Three strictly correlated electrons in a dome-shaped dot

In the continuous plane, three electrons have a density ρ ∝ (1 − r²/4) for r < 2. Pairs at distance d repel with w = 1/d. V is the least mean repulsion of any plan, a joint distribution of the 3 positions with density ρ.

Bounds on V are rounded outwards (lower ones down, upper ones up), and percentages come from the printed numbers.

A first bound uses only ∫r²ρ = 3·(4/3) = 4. As Σ_{i<j} d² = 3Σ|r_i|² − |Σr_i|², the mean d² of the 3 pairs is at most 1·4 = 4, and since w is falling and convex in d², V is at least 3 times w at that d²: V ≥ 1.50.

Upper bounds. The mean number N(r) within r is 1, 2 at r = 0.857, 1.30. Cut ρ into 1200 thin annuli of equal weight, deal them into 400 equally likely configurations, optimize each one's angles and rotate it at random. Placing electrons at N(r) = t, 1 + t, 2 + t for 0 < t < 1 gives V ≤ 1.68922, the zigzag t, 2 − t, 2 + t gives 1.65339, and annealing the deal gives 1.64334 (1 s).

Lower bounds. Suppose w ≥ g = u(r) + u(r′) + Σ_{l≤L} K_l(r, r′) cos lθ at all radii and mutual angles θ, where each kernel K_l is positive semidefinite. Summed over all pairs and self-pairs, its term is a sum of squared multipole moments, which average at least those of ρ (zero for l > 0). So V ≥ 2∫ρu + ½∬ρρK₀ − ½Σ∫ρK_l(r, r). A semidefinite program finds g in 16 radial splines, and interval arithmetic checks it everywhere, lowering it slightly where needed. Gaps to the best plan are relative to its repulsion:
L | unknowns | V ≥ | gap | time | g at r = r′ = 1.1
0 | 136 | 1.46135 | 11% | 4 s | 0.455
1 | 272 | 1.64273 | 0.037% | 5 s | 0.616 + 0.183 cos θ
2 | 408 | 1.64274 | 0.037% | 6 s | 0.616 + 0.183 cos θ
3 | 544 | no gain | 0.037% | 10 s | 0.616 + 0.183 cos θ
Terms of g under 0.0005 in size are left out.

So 1.64274 ≤ V ≤ 1.64334. What follows is uncertified.

The bound's derivative approximates the Kantorovich potential v = δV/δρ; a trap −v would balance the repulsion. The last three columns are averages over the best plan, for an electron at r and for the count within r:
r | N(r) | ρ | v − v(1.7) | r² × outward force | distance to nearest neighbour | count's variance
0.37 | 0.20 | 0.46 | 0.717 | 0.06 | 1.6 | 0.16
0.65 | 0.60 | 0.43 | 0.568 | 0.25 | 1.5 | 0.24
0.81 | 0.90 | 0.40 | 0.473 | 0.39 | 1.5 | 0.24
0.95 | 1.20 | 0.37 | 0.390 | 0.54 | 1.6 | 0.18
1.1 | 1.54 | 0.33 | 0.302 | 0.70 | 1.7 | 0.45
1.2 | 1.77 | 0.31 | 0.246 | 0.80 | 1.6 | 0.66
1.3 | 2.00 | 0.28 | 0.191 | 0.90 | 1.6 | 0.65
1.5 | 2.43 | 0.21 | 0.0904 | 1.08 | 1.7 | 0.50
1.7 | 2.77 | 0.13 | 0 | 1.23 | 1.8 | 0.20

How closely the rounded series for g follow w at r = r′ = 1.1:
θ | w | L = 1 | L = 2 | L = 3
15° | 3.482 | 0.793 | 0.793 | 0.793
30° | 1.756 | 0.774 | 0.774 | 0.774
45° | 1.188 | 0.745 | 0.745 | 0.745
60° | 0.909 | 0.708 | 0.708 | 0.708
75° | 0.747 | 0.663 | 0.663 | 0.663
90° | 0.643 | 0.616 | 0.616 | 0.616
105° | 0.573 | 0.569 | 0.569 | 0.569
120° | 0.525 | 0.525 | 0.525 | 0.525
150° | 0.471 | 0.458 | 0.458 | 0.458
180° | 0.455 | 0.433 | 0.433 | 0.433

Each program's dual is a relaxed pair distribution. In any plan 3 + 2⟨Σ_{i<j} cos lθ⟩ is a mean square, but these distributions need to keep it nonnegative only for l ≤ L:
l | L = 1 | L = 2 | L = 3 | plan
1 | 0.1 | 0.1 | 0.1 | 0.05
2 | 0.1 | 0.1 | 0.1 | 0.1
3 | 8 | 8 | 8 | 8
4 | 0.4 | 0.3 | 0.3 | 0.8
5 | 0.6 | 0.7 | 0.7 | 0.4
6 | 8 | 8 | 8 | 7

Some of the plan's configurations, as radii and angles from the outermost, with their repulsion before rounding:
1.6 at 0°, 1.6 at 132°, 0.26 at 246°: repulsion 1.54
1.4 at 0°, 1.3 at 120°, 0.45 at 242°: repulsion 1.64
1.7 at 0°, 0.97 at 115°, 0.59 at 252°: repulsion 1.63
1.8 at 0°, 0.80 at 110°, 0.71 at 252°: repulsion 1.61
1.8 at 0°, 0.81 at 111°, 0.70 at 252°: repulsion 1.62